Free energy of a spin-1 Heisenberg cluster of seven sites

Quantum spins a, b, c, d, e, f, g of size 1 have H = ΣJ S·S′ = a·b + a·c + a·d + a·e + a·f + 2 (b·c + b·d + c·d + c·g + e·f). With ħ and Boltzmann's constant 1, bound F = −T ln Z at T = 4.

Bounds are rounded outwards (lower ones down, upper ones up), and the gaps between them come from the printed numbers.

There are 3⁷ = 2187 states. With X = S(S + 1) = 2, the means mₙ of Hⁿ over them are m₁ = 0, m₂ = ΣJ²XX′/3 = (5×2² + 5×4×2²)/3 = 100/3 and, with five triangles, abc, abd, acd, aef and bcd, m₃ = (2/3)ΣΠ(JX) − ΣJ³XX′/6 = (2/3)(4×16 + 64) − 180/6 = 166/3. Exact integer traces give the next ones as 26200/9, 37390/3, 3335176/9, 206831674/81.

Adding angular momenta, a·(b + c + d + e + f) ≥ −6, 2 (b·c + b·d + c·d) ≥ −6, 2 c·g ≥ −4 and 2 e·f ≥ −4, so H ≥ −20. Parallel spins give the ceiling 15.

Z/2187 is the mean over the spectrum of φ(x) = exp(−(1/4)x), whose derivatives alternate in sign. A Gauss, Radau or Lobatto rule replaces the spectrum by a few weighted nodes with the same first K moments. It fixes none, one or both of those two ends as nodes, and the others are the roots of an orthogonal polynomial. By Hermite's remainder it overestimates Z if it has a node at −20, and otherwise underestimates it.
K = 2: Radau gives (1/13) φ(−20) + (12/13) φ(5/3) ≈ 11.416 + 0.609, so F ≥ −40.710.
   Radau gives (27/31) φ(−20/9) + (4/31) φ(15) ≈ 1.518 + 0.003, so F ≤ −32.438.
K = 3: Lobatto gives 0.031073 φ(−20) + 0.8787 φ(−333/400) + 0.09020 φ(15) ≈ 4.612 + 1.082 + 0.002, so F ≥ −37.721.
   Gauss, from the roots of 150x² − 249x − 5000, gives 0.5711 φ(−5.003) + 0.4289 φ(6.663) ≈ 1.995 + 0.081, so F ≤ −33.682.
K = 4: Radau, from the roots of 89970x² − 379950x − 2614667, gives 0.0093803 φ(−20) + 0.65975 φ(−3.678) + 0.33087 φ(7.901) ≈ 1.392 + 1.655 + 0.046, so F ≥ −35.278.
   Radau, from the roots of 75045x² + 221325x − 1732834, gives 0.40070 φ(−6.5011) + 0.5577 φ(3.552) + 0.04161 φ(15) ≈ 2.0355 + 0.2295 + 0.0010, so F ≤ −34.033.
K = 5: Lobatto, from the roots of x² + 0.7164x − 24.95, gives 0.0036867 φ(−20) + 0.48975 φ(−5.366) + 0.47310 φ(4.650) + 0.033464 φ(15) ≈ 0.547 + 1.873 + 0.148 + 0.001, so F ≥ −34.536.
   Gauss, from the roots of x³ − 3.388x² − 81.71x + 57.59, gives 0.2562 φ(−7.891) + 0.5913 φ(0.6891) + 0.1525 φ(10.59) ≈ 1.842 + 0.498 + 0.011, so F ≤ −34.180.
K = 6: Radau, from the roots of x³ − 6.24909x² − 69.6255x + 140.746, gives 0.001363 φ(−20) + 0.33520 φ(−6.8693) + 0.54467 φ(1.8122) + 0.1188 φ(11.31) ≈ 0.2023 + 1.8669 + 0.3462 + 0.0070, so F ≥ −34.301.
   Radau, from the roots of x³ + 2.943x² − 63.04x − 88.58, gives 0.16884 φ(−8.905) + 0.54693 φ(−1.359) + 0.26264 φ(7.321) + 0.021592 φ(15) ≈ 1.564 + 0.768 + 0.042 + 0.001, so F ≤ −34.221.

Twenty traces took 4 s. Gaps are relative to −T ln 2187 − F, which is 3.47 at the last row's midpoint, and K = 11 is skipped.
K | F ≥ | F ≤ | gap
6 | −34.301 | −34.221 | 2.3%
7 | −34.249 | −34.231 | 0.52%
8 | −34.2374 | −34.2343 | 0.089%
9 | −34.23535 | −34.23484 | 0.015%
10 | −34.235009 | −34.234930 | 0.0023%
12 | −34.2349471 | −34.2349455 | 4.6×10⁻⁵%
For the lower bound at K = 6, the bond-by-bond floor −30 gives −34.439, and the floor −12.65 from a certified diagonalization gives −34.253.

The susceptibility has χT = tr M²e^(−H/T)/Z, with M = ΣSᶻ. The same rules bound that trace, on the spectrum weighted by M², and it is divided by the opposite bound on Z. The mean of M² over all states is ΣX/3 = 14/3, that of M²H is (2/9)ΣJXX′ = 40/3, and higher powers of H give 604/3, 43004/27, 69220/3, 61713100/243. With K = 12:
T | F ≥ | F ≤ | χT ≥ | χT ≤
16 | −124.047 | −124.046 | 3.921 | 3.922
8 | −63.439 | −63.438 | 3.337 | 3.338
4 | −34.235 | −34.234 | 2.530 | 2.531
2 | −21.086 | −21.083 | 1.698 | 1.703
1 | −16.28 | −15.79 | 0.67 | 2.43